Ising model on the Shastry–Sutherland lattice, with J₁, J₂, J₃, J₄, J₇ and J₈

The infinite Shastry–Sutherland lattice has sites (1,−2), (−2,−1), (2,1), (−1,2), repeated with periods (6,0) and (0,6), with metric R² = x² + y². Each site has a spin σ = ±1, and H = Σ J σᵢσⱼ, counting each pair once, with couplings labelled by symmetry class.

class | R² | example | pairs per site
1 | 8 | (4,−1) to (2,1) | 1/2
2 | 10 | (2,1) to (−1,2) | 2
3 | 20 | (−2,−1) to (2,1) | 1
4 | 32 | (1,−2) to (5,2) | 1/2
7 | 58 | (−5,−2) to (2,1) | 2
8 | 68 | (4,−1) to (−4,1) | 1

Bound the ground-state energy per site, E₀, for (J₁, J₂, J₃, J₄, J₇, J₈) = (−3, −2, 1, −1, 1, 1), (4, 1, 1, −1, −1, 1), (3, −1, −1, 1, −3, 1) and (4, −1, 1, 1, 1, −1).

With spatial averages C = ⟨σᵢσⱼ⟩, the energy per site is E = (1/2)J₁C₁ + 2J₂C₂ + J₃C₃ + (1/2)J₄C₄ + 2J₇C₇ + J₈C₈. An inequality that holds in every state of a small cluster can be averaged over all the cluster's symmetry images. That makes it a linear constraint on these moments in any configuration, periodic or not. Below, a, b, c, … are the values on a cluster's sites, in order, and brackets give the classes of their pairs. Each step adds a constraint that the last optimum violates, and minimizes E again. The steps were picked from a wider search, with the final certificate known.

For (−3, −2, 1, −1, 1, 1), E = −(3/2)C₁ − 4C₂ + C₃ − (1/2)C₄ + 2C₇ + C₈. Term by term, E ≥ −10 at the moments (C₁, C₂, C₃, C₄, C₇, C₈) = (1, 1, −1, 1, −1, −1).
On the right triangle a (1,−2), b (2,1), c (−1,2) [ab, bc in class 2; ac in 3], ⟨(a−b+c)²⟩ = 3 − 4C₂ + 2C₃ ≥ 1, as the sum is odd, so L₁ = 1 − 2C₂ + C₃ ≥ 0. It was −2 at the last optimum; now linear programming gives E ≥ −8 at (1, 1, 1, 1, −1, −1).
On the triangle a (−2,−1), b (2,1), c (5,2) [bc in 2; ab in 3; ac in 7], (a−b+c)² ≥ 1 gives L₂ = 1 − C₂ − C₃ + C₇ ≥ 0. It was −2; now E ≥ −20/3 at (1, 1/3, −1/3, 1, −1, −1).
On (1,−2), (2,1), (−2,5) [ab in 2; bc in 4; ac in 7], (a−b+c)² ≥ 1 gives L₃ = 1 − C₂ − C₄ + C₇ ≥ 0. It was −4/3; now E ≥ −6 at (1, 1/3, −1/3, −1/3, −1, −1).
On (1,−2), (5,2), (−2,5) [ab in 4; ac, bc in 7], (a+b+c)² ≥ 1 gives L₄ = 1 + C₄ + 2C₇ ≥ 0. It was −4/3; now E ≥ −11/2 at (1, 1/2, 0, 0, −1/2, −1).
On the parallelogram a (4,−1), b (2,1), c (−2,−1), d (−4,1) [ab, cd in 1; bc in 3; da in 8], one of a = b, b = c, c = d, d ≠ a must fail. Their failure rates obey 2(1 − C₁)/2 + (1 − C₃)/2 + (1 + C₈)/2 ≥ 1, or L₅ = 2 − 2C₁ − C₃ + C₈ ≥ 0. It was −1; now E ≥ −5 at (1, 0, −1, 1/3, −2/3, −1).
On a (2,1), b (4,−1), c (−4,1), d (−1,8) [ab in 1; cd, da in 7; bc in 8], one of a = b, b ≠ c, c ≠ d, d ≠ a must fail. Their failure rates obey (1 − C₁)/2 + (1 + C₈)/2 + 2(1 + C₇)/2 ≥ 1, or L₆ = 2 − C₁ + 2C₇ + C₈ ≥ 0. It was −4/3; now E ≥ −9/2 at (1, 1/2, 0, 0, −1/2, 0).
The certificate is E + 9/2 = (13/8)L₁ + (1/4)L₂ + (1/2)L₃ + (3/8)L₅ + (5/8)L₆ + (1/8)(1 − C₁), in which no term is negative. From above, a search of periodic cells suggests σ = −1 only where x − y ≡ 1, 3, 5, 7, 9, 11 mod 24 (16-site cell). Per cell 0 of 8, 8 of 32, 8 of 16, 4 of 8, 24 of 32 and 8 of 16 pairs are antiparallel, which matches the optimum, so E₀ = −9/2.
Relative to the ordering energy (a uniformly random configuration’s energy minus this one’s), 9/2, the gap went 122%, 78%, 48%, 33%, 22%, 11%, 0, and dropping one constraint reopens it to 67% (L₁), 2.2% (L₂), 11% (L₃), 11% (L₅) or 11% (L₆). For general couplings the multipliers are (2J₃ + J₄ + 2J₈ − 6J₂ − 2J₇)/8 on L₁, (J₄ + 2J₇ − 2J₂ − 2J₃ − 2J₈)/4 on L₂, −J₄/2 on L₃, (6J₈ − 2J₂ − 2J₃ − J₄ − 6J₇)/8 on L₅, (2J₂ + 2J₃ + J₄ + 6J₇ + 2J₈)/8 on L₆ and (2J₂ + 2J₃ + J₄ + 6J₇ − 4J₁ − 14J₈)/8 on (1 − C₁). Varying J₃ alone, the proof holds for 1/2 ≤ J₃ ≤ 3/2. Above 3/2 the structure is beaten by σ = −1 only where x + y ≡ 1 mod 4 (8-site cell), with moments (1, 0, −1, 1, 0, −1).

For (4, 1, 1, −1, −1, 1), E = 2C₁ + 2C₂ + C₃ − (1/2)C₄ − 2C₇ + C₈. With L₁ to L₆, E ≥ −17/2 at (−1, −1, −1, 1, 1, −1).
On (2,1), (−1,2), (1,4) [bc in 1; ab, ac in 2], (a+b+c)² ≥ 1 gives L₇ = 1 + C₁ + 2C₂ ≥ 0. It was −2; now E ≥ −13/2 at (−1, 0, −1, 1, 1, −1).
On the sites of L₂, (a+b−c)² ≥ 1 gives L₈ = 1 − C₂ + C₃ − C₇ ≥ 0. It was −1; now E ≥ −11/2 at (−1, 0, 0, 1, 1, −1).
On the sites of L₃, (a+b−c)² ≥ 1 gives L₉ = 1 + C₂ − C₄ − C₇ ≥ 0. It was −1; now E ≥ −5 at (−1, 0, 0, 0, 1, −1).
On the sites of L₄, (a+b−c)² ≥ 1 gives L₁₀ = 1 + C₄ − 2C₇ ≥ 0. It was −1; now E ≥ −29/6 at (−1, 0, −1/3, 1/3, 2/3, −1).
On a (2,1), b (−2,5), c (−4,1), d (4,−1) [da in 1; bc in 3; ab in 4; cd in 8], one of a = b, b ≠ c, c ≠ d, d ≠ a must fail. Their failure rates obey (1 − C₄)/2 + (1 + C₃)/2 + (1 + C₈)/2 + (1 + C₁)/2 ≥ 1, or L₁₁ = 2 + C₁ + C₃ − C₄ + C₈ ≥ 0. It was −2/3; now E ≥ −25/6 at (−1, 0, −1/3, 1/3, 2/3, −1/3).
The certificate is E + 25/6 = (5/6)L₇ + (1/3)L₉ + (5/6)L₁₀ + L₁₁ + (1/6)(1 + C₁). Take σ = −1 only where y ≡ 1, 4, 5, 8, 11, 16 mod 18 (12-site cell). Per cell 6 of 6, 12 of 24, 8 of 12, 2 of 6, 4 of 24 and 8 of 12 pairs are antiparallel, which matches the optimum, so E₀ = −25/6.
Relative to the ordering energy, 25/6, the gap went 104%, 56%, 32%, 20%, 16%, 0, and dropping one constraint reopens it to 40% (L₇), 8.0% (L₉), 20% (L₁₀) or 16% (L₁₁). The simpler choice of σ = −1 only where y ≡ 1 mod 3 (4-site cell) has moments (−1, 0, −1, −1, 0, −1), so the certificate's nonzero term is L₉ = 2, and it lies (1/3)·2 = 2/3 above the lower bound.

For (3, −1, −1, 1, −3, 1), E = (3/2)C₁ − 2C₂ − C₃ + (1/2)C₄ − 6C₇ + C₈. With L₁ to L₁₁, E ≥ −11 at (−1, 1, 1, 1, 1, −1).
On the sites of L₇, (b+c−a)² ≥ 1 gives L₁₂ = 1 + C₁ − 2C₂ ≥ 0. It was −2; now E ≥ −23/3 at (0, 1/2, 1, 2/3, 5/6, −1).
On the sites of L₂, (b+c−a)² ≥ 1 gives L₁₃ = 1 + C₂ − C₃ − C₇ ≥ 0. It was −1/3; now E ≥ −52/7 at (1/7, 4/7, 5/7, 5/7, 6/7, −1).
On a (−4,1), b (−2,5), c (1,−2), d (4,−1) [cd in 2; ab in 3; bc in 7; da in 8], one of a = b, b = c, c = d, d ≠ a must fail. Their failure rates obey (1 − C₃)/2 + (1 − C₇)/2 + (1 − C₂)/2 + (1 + C₈)/2 ≥ 1, or L₁₄ = 2 − C₂ − C₃ − C₇ + C₈ ≥ 0. It was −8/7; now E ≥ −20/3 at (−1, 0, 1/3, 1/3, 2/3, −1).
On a (−1,2), b (1,−2), c (8,1), d (1,4) [da in 1; ab in 3; bc, cd in 7], one of a = b, b = c, c = d, d ≠ a must fail. Their failure rates obey (1 − C₃)/2 + 2(1 − C₇)/2 + (1 + C₁)/2 ≥ 1, or L₁₅ = 2 + C₁ − C₃ − 2C₇ ≥ 0. It was −2/3; now E ≥ −13/2 at (−1/2, 1/4, 0, 1/2, 3/4, −1).
On a (−5,4), b (2,1), c (1,−2), d (−7,−4) [bc in 2; ab in 7; cd, da in 8], one of a = b, b ≠ c, c ≠ d, d ≠ a must fail. Their failure rates obey (1 − C₇)/2 + (1 + C₂)/2 + 2(1 + C₈)/2 ≥ 1, or L₁₆ = 2 + C₂ − C₇ + 2C₈ ≥ 0. It was −1/2; now E ≥ −58/9 at (−1/3, 1/3, 1/9, 5/9, 7/9, −7/9).
On a (2,1), b (1,4), c (−7,2), d (−4,−5), e (4,−7) [ab in 2; cd in 7; bc, de, ea in 8], one of a = b, b ≠ c, c = d, d ≠ e, e ≠ a must fail. Their failure rates obey (1 − C₂)/2 + 3(1 + C₈)/2 + (1 − C₇)/2 ≥ 1, or L₁₇ = 3 − C₂ − C₇ + 3C₈ ≥ 0. It was −4/9; now E ≥ −32/5 at (−1/5, 2/5, 1/5, 3/5, 4/5, −3/5).
The certificate is E + 32/5 = (6/5)L₈ + (1/2)L₁₀ + (7/10)L₁₄ + (3/2)L₁₅ + (1/10)L₁₇. Take σ = −1 only where y ≡ 1, 2, 4, 5, 7, 8, 11, 14, 25, 28 mod 30 (20-site cell). Per cell 6 of 10, 12 of 40, 8 of 20, 2 of 10, 4 of 40 and 16 of 20 pairs are antiparallel, which matches the optimum, so E₀ = −32/5.
Relative to the ordering energy, 32/5, the gap went 72%, 20%, 16%, 4.2%, 1.6%, 0.69%, 0, and dropping one constraint reopens it to 16% (L₁₀), 8.0% (L₁₄), 2.7% (L₁₅) or 0.69% (L₁₇). Dropping just L₈ costs nothing. For general couplings the multipliers are (2J₃ − J₁ − 2J₂ − 2J₄ − 4J₇ − J₈)/5 on L₈, J₄/2 on L₁₀, (J₁ − 2J₂ + J₄ + 2J₇)/4 on L₁₂, (−9J₁ − 18J₂ − 12J₃ − 3J₄ − 6J₇ − 4J₈)/20 on L₁₄, (J₁ + 2J₂ − J₄ − 2J₇)/4 on L₁₅ and (3J₁ + 6J₂ + 4J₃ + J₄ + 2J₇ + 8J₈)/20 on L₁₇. Varying J₄ alone, the proof holds for 1 ≤ J₄ ≤ 4.

For (4, −1, 1, 1, 1, −1), E = 2C₁ − 2C₂ + C₃ + (1/2)C₄ + 2C₇ − C₈. With L₁ to L₁₇, E ≥ −31/6 at (−1, 0, −1, 1/3, −2/3, 1).
On the sites of L₂, (a+b+c)² ≥ 1 gives L₁₈ = 1 + C₂ + C₃ + C₇ ≥ 0. It was −2/3; now E ≥ −9/2 at (−1, 0, −1, −1, 0, 1).
On the parallelogram a (4,−1), b (−4,1), c (−2,−1), d (2,1) [bc, da in 1; cd in 3; ab in 8], one of a = b, b ≠ c, c ≠ d, d ≠ a must fail. Their failure rates obey (1 − C₈)/2 + 2(1 + C₁)/2 + (1 + C₃)/2 ≥ 1, or L₁₉ = 2 + 2C₁ + C₃ − C₈ ≥ 0. It was −2; now E ≥ −67/18 at (−1/3, 1/3, −1/3, 1/9, −5/9, 1).
On a (−4,1), b (4,−1), c (2,1), d (−1,8) [bc in 1; cd, da in 7; ab in 8], one of a = b, b ≠ c, c ≠ d, d ≠ a must fail. Their failure rates obey (1 − C₈)/2 + (1 + C₁)/2 + 2(1 + C₇)/2 ≥ 1, or L₂₀ = 2 + C₁ + 2C₇ − C₈ ≥ 0. It was −4/9; now E ≥ −7/2 at (−3/5, 1/5, −3/5, 1/5, −3/5, 1/5).
On a (1,−2), b (−2,−1), c (2,1), d (−1,2), e (5,2), f (1,4), g (4,5), add these lines, whose means follow the arrows:
  df → C₁
  −(ab + bd + cd + cf + eg + fg) → −6C₂
  ad + bc + cg + ef → 4C₃
  −ae → −C₄
  ag + be → 2C₇
Over 2⁷ states the least sum is −4, so L₂₁ = 4 + C₁ − 6C₂ + 4C₃ − C₄ + 2C₇ ≥ 0. It was −8/5, but (−1/3, 1/3, −1/3, −1/3, −1/3, 1) still reaches −7/2.
On (4,−1), (−4,1), (2,1) [ac in 1; bc in a further class 6, with R² = 36; ab in 8], (a−b+c)² ≥ 1 gives 1 + C₁ − C₈ − C₆ ≥ 0. On a (1,−2), b (2,1), c (−1,2), d (5,2), e (1,4) [ce in 1; ab, bc, bd, be in 2; ac, de in 3; ad in 4; ae, cd in 6], ⟨(a−b+c+d+e)²⟩ = 5 + 2C₁ − 8C₂ + 4C₃ + 2C₄ + 4C₆ ≥ 1, so 2 + C₁ − 4C₂ + 2C₃ + C₄ + 2C₆ ≥ 0. Adding these two with weights 2 and 1 cancels C₆ and leaves L₂₂ = 4 + 3C₁ − 4C₂ + 2C₃ + C₄ − 2C₈ ≥ 0. It was −4/3; now E ≥ −10/3 at (−2/3, 1/6, −1/3, 0, −1/2, 1/3).
The certificate is E + 10/3 = (23/48)L₄ + (7/16)L₁₂ + (1/3)L₁₉ + (5/12)L₂₀ + (5/48)L₂₁ + (1/8)L₂₂. Take σ = −1 only at (2,−5), (1,−2), (7,−2), (−2,−1), (10,−1), (2,1), (8,1), (−7,2), (−1,2), (7,4), (−2,5), (−1,8), with periods (6,12), (12,−12) (24-site cell). Per cell 10 of 12, 20 of 48, 16 of 24, 6 of 12, 36 of 48 and 8 of 24 pairs are antiparallel, which matches the optimum, so E₀ = −10/3.
Relative to the ordering energy, 10/3, the gap went 55%, 35%, 12%, 5.0%, 5.0%, 0, and dropping one constraint reopens it to 17% (L₄), 7.7% (L₁₂), 5.0% (L₁₉), 5.0% (L₂₀), 5.0% (L₂₁) or 5.0% (L₂₂). As C₂ = 1/6 + (5/48)L₄ − (3/16)L₁₂ + (1/3)L₁₉ − (1/12)L₂₀ − (1/48)L₂₁ − (1/8)L₂₂, any configuration within ε of E₀ has 1/6 − ε ≤ C₂ ≤ 1/6 + ε.

The searches whose results were kept took 0.5 s.